Bosons with frustrated hopping on the kagome lattice at filling 1/2

Each site of the infinite kagome lattice (corner-sharing triangles) holds any number of bosons, n = b†b. A site has 4 neighbours.
H = Σ_⟨ij⟩ K_ij + Σ u_i, with K_ij = b_i†b_j + h.c. and u = (3/2)n(n − 1).
Bound e, the lowest energy per site at mean density ⟨n⟩ = 1/2.

Bounds and percentage ranges are rounded outwards (lower ends down, upper ends up). Gaps and other percentages come from the printed numbers.

Anderson's bound writes H as a sum of overlapping cluster Hamiltonians h, each at least its lowest level. A chemical potential handles the density: replacing u by v = u + 3n shifts e by 1.5. Each h conserves N = Σ n, so small N can be diagonalized (levels at or near the minimum are rounded down, to certified floors). For the tail of large N, h is bounded by a sum of one-site floors, since ±K_ij ≤ n_i + n_j.
A bond has h = K₁₂ + ¼(v₁ + v₂). On |0, 2⟩, |1, 1⟩, |2, 0⟩ it is [9/4, √2, 0; √2, 3/2, √2; 0, √2, 9/4]. For N = 0…2 the lowest levels are 0, −0.2501, −0.16. For whole n the floor is 0.375n² − 0.625n ≥ 0.6n − 0.95 on each end, so h ≥ 0.6N − 1.9, which is at least −0.1 from N = 3 on. So e ≥ −1.5 + 2 × (−0.2501) ≥ −2.001.

For the star of bonds around a site, let h be 0.55u + 1.52n at the centre, plus the mean of 0.45u + 1.5n + 2K over its 4 neighbours. For N = 0…5 the lowest levels are 0, −0.205, −0.2981, −0.2981, −0.212, −0.041, and none is below 0.212 from there to N = 8. For whole n the floor is 0.825n² − 1.305n ≥ 0.3n − 0.78 on the centre and 0.16875n² − 0.29375n ≥ 0.3n − 0.5125 on each of 4 tips, so h ≥ 0.3N − 2.83, which is at least −0.13 from N = 9 on. The stars add up to H with u replaced by u + 3.02n, so e ≥ −1.51 − 0.2981 ≥ −1.809.

Trial states bound e from above. The best Gutzwiller product of one-site states that was found has probabilities P(0), P(1), … ≈ 0.547, 0.407, 0.044, 0.002, <0.001, … with |⟨b⟩| = 0.68; its phases are optimized over a 3-site cell. From its unrounded amplitudes, on-site energy 0.1459 and hopping −0.9137 give e ≤ −0.767. Products of clusters of 2 sites, holding 1/4 of the bonds, give −0.772. Those of 3 sites, holding 1/2 of the bonds, give −0.779.

In the table, a cluster's bonds first have equal weights within a class, each with its share of its ends. Then each u, n and bond gets its own weight. The chemical potential is optimized for every entry. Sectors up to the listed N are certified one by one. A star's rim is the bonds among its tips. Gaps from the reweighted bounds to −0.779 are relative to T = 0.912, the size of the hopping energy in the cluster product.
clusters | sites | N ≤ | states in the largest sector | e ≥ (equal) | e ≥ (reweighted) | gap | seconds
bonds | 2 | 24 | 25 | −2.001 | −2.001 | 134% | 0.1
pairs of adjacent bonds | 3 | 5 | 21 | −1.863 | −1.862 | 119% | 0.1
triangles | 3 | 10 | 66 | −0.880 | −0.880 | 11% | 0.2
stars | 5 | 8 | 495 | −1.809 | −1.809 | 113% | 0.5
stars with their rims | 5 | 15 | 3876 | −0.880 | −0.860 | 8.9% | 44

Once averaged over the lattice's symmetries, a state has the same ⟨n⟩, ⟨u⟩ and ⟨K⟩ throughout each class, and reweighting exploits that. The optimum of the equally weighted stars with their rims has these uncertified averages:
part | averages | its best share of the class's u or K
α: 1 site of degree 4 | ⟨n⟩ = 0.42, ⟨u⟩ = 0.00 | 0.32
β: 4 sites of degree 2 | ⟨n⟩ = 0.54, ⟨u⟩ = 0.13 | 0.68
4 bonds α–β | ⟨K⟩ = −0.26 | 0.69
2 bonds β–β | ⟨K⟩ = −0.92 | 0.31
After reweighting, ⟨u⟩ = 0.09 on sites and ⟨K⟩ = −0.47 on bonds. Leaving the weights of n, of u or of the bonds unoptimized gives −0.862, −0.860 or −0.865. With all weights free, also making equivalent sites agree on every P(n) up to n = 4 gives −0.859. At the reweighted optimum (−0.860) the 5-site cluster has N = 2 and 3 with weights 0.50 and 0.50, and P(n) ≈ 0.528, 0.445, 0.025, 0.002, <0.001, … on a site of degree 4, against 0.543, 0.415, 0.041, 0.001, <0.001, … in the cluster product. Thus −0.859 ≤ e ≤ −0.779, and the Gutzwiller bound is too high by 1.3% to 11% of T.

With the hopping scaled by s, using reweighted triangles:
s | e ≥ | Gutzwiller e ≤ | its largest |⟨b⟩|
1/4 | −0.190 | −0.146 | 0.58
1/2 | −0.409 | −0.332 | 0.63
3/4 | −0.641 | −0.543 | 0.66
5/4 | −1.122 | −0.999 | 0.68
3/2 | −1.367 | −1.235 | 0.69
2 | −1.859 | −1.715 | 0.70
As e is concave in s, the true hopping energy at s = 1 is at least (−1.859 + 0.779)/1 = −1.08 and at most (−0.779 + 0.19)/0.75 < −0.785.